A particle in a polyomino of 16 squares

· A B C D
· E F G H
I J K L ·
M N O P ·

A to P are unit squares. Bound the lowest eigenvalue λ of the continuum −∇² in the lettered region, with ψ = 0 on its walls. How much does λ rise when one square is removed?

Bounds, including those on each rise, are rounded outwards (lower ones down, upper ones up). Gaps and rises come from the printed bounds.

Enlarging the region lowers λ, so the enclosing 5×4 box gives λ ≥ π²(1/25 + 1/16) ≥ 1.011. Rounding it into a disc of the same area 16 also lowers it (Faber–Krahn), so λ ≥ 2.4048²π/16 ≥ 1.135. Along a wall-to-wall chord of length ℓ, the kinetic energy is at least π²/ℓ² per unit probability. Summed over the axis-parallel chords through a point, 1/ℓ² is 1/16 + 1/16 = 1/8 in A, B, C, E, F, G, J, K, L, N, O and P; 1/16 + 1/4 = 5/16 in D, H, I and M. So λ ≥ π²/8 ≥ 1.233.

The inscribed 3×4 rectangle ABCEFGJKLNOP gives λ ≤ 25π²/144 ≤ 1.714. A better trial state mixes the normalized ground states of three rectangles, each extended by zero: u₁ on ABCEFGJKLNOP (3×4, level 1.714), u₂ on ABCDEFGH (4×2, level 3.085) and u₃ on IJKLMNOP (4×2, level 3.085). Where they overlap, (∫uᵢuⱼ, ∫∇uᵢ·∇uⱼ) is (0.534, 0.660) for u₁u₂ and u₁u₃. These are rounded to the safe side, and ψ = 5u₁ + u₂ + u₃ has ∫ψ² ≥ 37.68 and ∫|∇ψ|² ≤ 62.22, so λ ≤ 1.652.

Hersch's method gives each shared edge its own number p, and adds p∫ψ² over that edge to the energy on one side and −p∫ψ² on the other, which changes nothing in total. Each square then separates into intervals with these Robin coefficients at their ends (∞ at walls), and λ is at least the lowest square's level. The table gives each interval's two coefficients and its ground state, with rounded constants and coordinates measured within the square, and adds up the exact levels, each rounded down.

square | x ends: ground state | y ends: ground state | level ≥
A | (∞, −0.68): sin(0.949x) | (−0.82, ∞): sin(0.722(1−y)) | 0.900 + 0.520 = 1.420
B | (0.68, 0.23): cos(0.898x − 0.65) | (−0.79, ∞): sin(0.777(1−y)) | 0.807 + 0.604 = 1.411
C | (−0.23, 0.89): cos(0.609x + 0.36) | (−0.62, ∞): sin(1.03(1−y)) | 0.371 + 1.057 = 1.428
D | (−0.89, ∞): sin(0.568(1−x)) | (−0.6, ∞): sin(1.05(1−y)) | 0.322 + 1.108 = 1.430
E | (∞, −0.51): sin(1.15x) | (−0.4, 0.82): sin(0.284(1−y) + 0.33) | 1.333 + 0.080 = 1.413
F | (0.51, 0.35): cos(0.893x − 0.52) | (0, 0.79): cos(0.787y) | 0.796 + 0.619 = 1.415
G | (−0.35, 1.62): sin(0.699(1−x) + 0.41) | (0.4, 0.62): cos(0.964y − 0.39) | 0.488 + 0.930 = 1.418
H | (−1.62, ∞): sinh(1.45(1−x)) | (∞, 0.6): sin(1.88y) | −2.107 + 3.533 = 1.426
I | (∞, −1.62): sinh(1.45x) | (0.6, ∞): sin(1.88(1−y)) | −2.107 + 3.533 = 1.426
J | (1.62, −0.35): sin(0.699x + 0.41) | (0.62, 0.4): cos(0.964y − 0.57) | 0.488 + 0.930 = 1.418
K | (0.35, 0.51): cos(0.893x − 0.37) | (0.79, 0): cos(0.787(1−y)) | 0.796 + 0.619 = 1.415
L | (−0.51, ∞): sin(1.15(1−x)) | (0.82, −0.4): sin(0.284y + 0.33) | 1.333 + 0.080 = 1.413
M | (∞, −0.89): sin(0.568x) | (∞, −0.6): sin(1.05y) | 0.322 + 1.108 = 1.430
N | (0.89, −0.23): cos(0.609x − 0.97) | (∞, −0.62): sin(1.03y) | 0.371 + 1.057 = 1.428
O | (0.23, 0.68): cos(0.898x − 0.25) | (∞, −0.79): sin(0.777y) | 0.807 + 0.604 = 1.411
P | (−0.68, ∞): sin(0.949(1−x)) | (∞, −0.82): sin(0.722y) | 0.900 + 0.520 = 1.420

Hence λ ≥ 1.411, set by B and O. Subdividing tightens this. Each row below uses the optimal p on its grid for the lower bound, and Rayleigh–Ritz with piecewise biquadratic functions for the upper one. Graded parts grow as 1:3:5:… from both ends.

parts per side | numbers p | functions | lower | upper | gap/upper | time
1 | 23 | 47 | 1.417 | 1.491 | 5.0% | 10 ms
2 equal | 110 | 221 | 1.447 | 1.483 | 2.4% | 30 ms
4 equal | 476 | 953 | 1.464 | 1.480 | 1.1% | 60 ms
8 equal | 1976 | 3953 | 1.4721 | 1.4790 | 0.47% | 0.2 s
8 graded | 1976 | 3953 | 1.4746 | 1.4784 | 0.26% | 0.2 s
16 graded | 8048 | 16097 | 1.4771 | 1.4783 | 0.081% | 1.3 s

The certificate's 1.411 closes 73% of the gap between the chords' 1.233 and the upper bound 1.4783.

Removing a square can only raise λ. The same method encloses the new level, here for six of the squares, favouring the well-occupied ones, beside the (uncertified) probability that each held before. Rises are measured from [1.4771, 1.4783].

removed | probability | lower | upper | rise
A | 1.4% | 1.669 | 1.673 | 12% to 14%
B | 4.9% | 1.873 | 1.877 | 26% to 28%
D | 0.5% | 1.537 | 1.539 | 3.9% to 4.2%
E | 7.0% | 2.196 | 2.202 | 48% to 50%
F | 22% | 2.855 | 2.861 | 93% to 94%
G | 11% | 2.155 | 2.160 | 45% to 47%